An off-centre donor in a flat parabolic dot and a perpendicular magnetic field

The confinement has ω_x = 1 and ω_y = 1, and B = 4 lies along z. In effective atomic units and without spin, H = ½(p + A)² + ½(x − 2)² + ½y² − 1/r, with A = (−2y, 2x). Enclose E, the lowest level, in the 2D continuum.

Bounds, including intermediate ones, are rounded outwards (lower ones down, upper ones up). Gaps and percentages come from the printed numbers.

Expanded, H = H₀ − 1/r with H₀ = ½p² + 2.5r² − 2x + 2L_z + 2. Its normal modes have Ω⁴ − 18Ω² + 1 = 0, or Ω = 0.2361 and 4.236. So its spectrum starts at E₀ ≈ 2.236.

By the diamagnetic inequality, 0.45(p + A)² − 1/r ≥ −2/0.9. The rest of H is at least 0.374, so E ≥ −1.849. Giving 0.07p² to the attraction puts its level n = 1/2 at −2/0.14. Then H₀ − 0.07p² has Ω⁴ − 16.6Ω² + 0.09 = 0, or Ω = 0.07364 and 4.074; and a classical minimum of −56/15, so it's at least −1.660. Together, E ≥ −15.946. From above, the trial function e^(−λr) with n, m = 1/2, 0 has ⟨H⟩ = 0.5λ² − 2λ + 2 + 3.75/λ², and λ = 2.5 gives E ≤ 0.725.

To prove E ≥ ε, show that H − ε has no negative eigenvalue. For a share t of the kinetic energy, write H − ε = [t(p² + λ²)/2 − 1/r] + W. The bracket is diagonal in the Sturmians, which are Coulomb functions with the common exponent λ and ⟨1/r⟩ = 1. Its entries are tλn − 1, with n = radial nodes + |m| + ½, so only the first few are negative. If W ≥ 0, then W ≥ WP(PWP)⁻¹PW for any projector P (Aronszajn), and with P on a few Sturmians that leaves a finite matrix. For one function φ, with w = ⟨s, Wφ⟩ on each Sturmian s, the determinant changes sign, so that one negative eigenvalue is lifted, if ⟨φ, Wφ⟩ + Σw²/(tλn − 1) < 0. Sturmians left out of a table have w = 0.

Take t = 0.123, λ = 8 and ε = −4.5. Then H₀ − 0.0615p² has Ω⁴ − 16.77Ω² + 0.148225 = 0, or Ω = 0.0940392 and 4.09404; and a classical minimum of −984/385, so it's at least −0.46181. That is at least ε + tλ²/2 = −0.564, so W ≥ 0. For the single Sturmian φ with n, m = 1/2, 0, which L_z annihilates,
  Wφ = [3.508/r − 25.5 + 2.5r² − 2x]φ.
The table has each operator's element between s and φ at λ = 1. By scaling, w is their sum with the weights −25.5/8 = −3.1875, 2.5/8³ ≈ 0.0048828 and −2/8² = −0.03125, plus 3.508 for s = φ.
s (n, m) | overlap | r² | x | w | tλn − 1 | w²/(tλn − 1)
1/2, 0 | 1/2 | 3/4 | 0 | 1.918 | −0.508 | −7.242
3/2, 0 | −1/2 | −9/4 | 0 | 1.583 | 0.476 | 5.264
3/2, 1 | 0 | 0 | 3√2/8 | −0.01657 | 0.476 | 5.8e-4
3/2, −1 | 0 | 0 | 3√2/8 | −0.01657 | 0.476 | 5.8e-4
5/2, 0 | 0 | 9/4 | 0 | 0.01099 | 1.46 | 8.3e-5
5/2, 1 | 0 | 0 | −√6/8 | 0.009568 | 1.46 | 6.3e-5
5/2, −1 | 0 | 0 | −√6/8 | 0.009568 | 1.46 | 6.3e-5
7/2, 0 | 0 | −3/4 | 0 | −0.003662 | 2.444 | 5.5e-6
The last column and ⟨φ, Wφ⟩ = 1.918 add up to −0.059 < 0. That lifts the bracket's only negative entry, so E ≥ −4.5.

A mixture φ = Σ c·s does better, at t = 0.085, λ = 8 and ε = −2.2. Then H₀ − 0.0425p² has Ω⁴ − 17.15Ω² + 0.330625 = 0, or Ω = 0.138925 and 4.13892; and a classical minimum of −136/115, so it's at least 0.95631. That covers ε + tλ²/2 = 0.52. With ⟨X⟩ for ⟨s, Xφ⟩ at λ = 8,
  w = ⟨s, Wφ⟩ = 7.32·n·c − 27.8⟨1⟩ + 2.5⟨r²⟩ − 2⟨x⟩, as L_z annihilates φ.
s (n, m) | c | ⟨1⟩ | ⟨r²⟩ | ⟨x⟩ | w | tλn − 1 | w²/(tλn − 1)
1/2, 0 | 10 | 0.8125 | 0.02783 | 0 | 14.08 | −0.66 | −300.4
3/2, 0 | −3 | −1.1875 | −0.10107 | 0 | −0.1802 | 0.02 | 1.624
3/2, 1 | 0 | 0 | 0 | 0.1574 | −0.3148 | 0.02 | 4.955
3/2, −1 | 0 | 0 | 0 | 0.1574 | −0.3148 | 0.02 | 4.955
5/2, 0 | 0 | 0.3750 | 0.1362 | 0 | −10.08 | 0.7 | 145.2
5/2, 1 | 0 | 0 | 0 | −0.1483 | 0.2966 | 0.7 | 0.13
5/2, −1 | 0 | 0 | 0 | −0.1483 | 0.2966 | 0.7 | 0.13
7/2, 0 | 0 | 0 | −0.08057 | 0 | −0.2014 | 1.38 | 0.029
7/2, 1 | 0 | 0 | 0 | 0.04059 | −0.08118 | 1.38 | 0.0048
7/2, −1 | 0 | 0 | 0 | 0.04059 | −0.08118 | 1.38 | 0.0048
9/2, 0 | 0 | 0 | 0.01758 | 0 | 0.04395 | 2.06 | 9.4e-4
Here Σ cw = 141.3 and the last column sums to −143.4. Their total is negative, so E ≥ −2.2.

Now P takes all Sturmians with n ≤ N. The upper bound is Rayleigh–Ritz's in the same shells, with its own λ, and both are checked in interval arithmetic.
N | functions | λ | t | lower | upper | gap/binding | seconds, given λ
1/2 | 1 | 8 | 0.123 | −4.5 | 0.73 | 3.1 | 0.02
3/2 | 4 | 4 | 0.112 | −0.9 | 0.59 | 0.87 | 0.02
5/2 | 9 | 4 | 0.087 | 0.15 | 0.538 | 0.23 | 0.02
9/2 | 25 | 5 | 0.067 | 0.508 | 0.5240 | 0.0093 | 0.02
13/2 | 49 | 5 | 0.066 | 0.52236 | 0.523196 | 4.9e-4 | 0.02
19/2 | 100 | 6 | 0.056 | 0.523124 | 0.5231398 | 9.2e-6 | 0.04
27/2 | 196 | 6 | 0.056 | 0.523138651 | 0.523138730 | 4.6e-8 | 0.1
With E₀ ≈ 2.2360679775, the binding energy obeys 1.712929247 ≤ E₀ − E ≤ 1.712929327, and relative gaps use its lower end. The earlier lower bounds fall short of the best upper one by 138% (diamagnetic inequality), 961% (shared kinetic energy), 293% (one-function projection) and 159% (mixture). For a host like CdTe (mass 0.1, permittivity 10) the energy unit is 27.2 meV, so this level lies about 46.6 meV below E₀ at 94.0 T.

Perturbation theory from −2 adds 2.9375 at first order, and −0.9705 (|m| = 0) and −21/64 (|m| = 1) at second order. Its total, −0.361, is below the best lower bound by 52% of the binding energy.

Keeping only the lowest angular momenta, at N = 13/2 and the same λ, with t searched afresh:
max abs(m) | its weight in ψ at N = 27/2 (uncertified) | lower | upper
0 | 0.9502 | −3.0 | 0.65
1 | 0.0451 | 0.01 | 0.533
2 | 0.0040 | 0.511 | 0.5246
3 | 5.4e-4 | 0.5216 | 0.52342
4 | 8.9e-5 | 0.52231 | 0.523231

The best Ritz function's moments (uncertified), with the first trial's in brackets, are ⟨1/r⟩ ≈ 4.50 (5.00), ⟨x²⟩ ≈ 0.147 (0.120), ⟨y²⟩ ≈ 0.108 (0.120), ⟨x⟩ ≈ 0.138 (0) and ⟨L_z⟩ ≈ −0.0451 (0).

Varying the offset, which leaves E₀ the same:
offset | binding at least | at most
0.2 | 3.5695 | 3.5696
1.2 | 2.9106 | 2.9107
2 | 1.7129 | 1.7130
2.6 | 0.4411 | 0.4428

The lowest level of H + gx is concave in g, and its slope is the mean ⟨x⟩. So the chords between lower bounds at ±g and E ≤ 0.523138730 enclose that mean.
g | lower at g | lower at −g | mean ≥ | ≤
0.6 | 0.589501776 | 0.345600000 | 0.11 | 0.30
0.06 | 0.531217637 | 0.514686379 | 0.1346 | 0.1409
0.006 | 0.523963027 | 0.522310545 | 0.13738 | 0.13804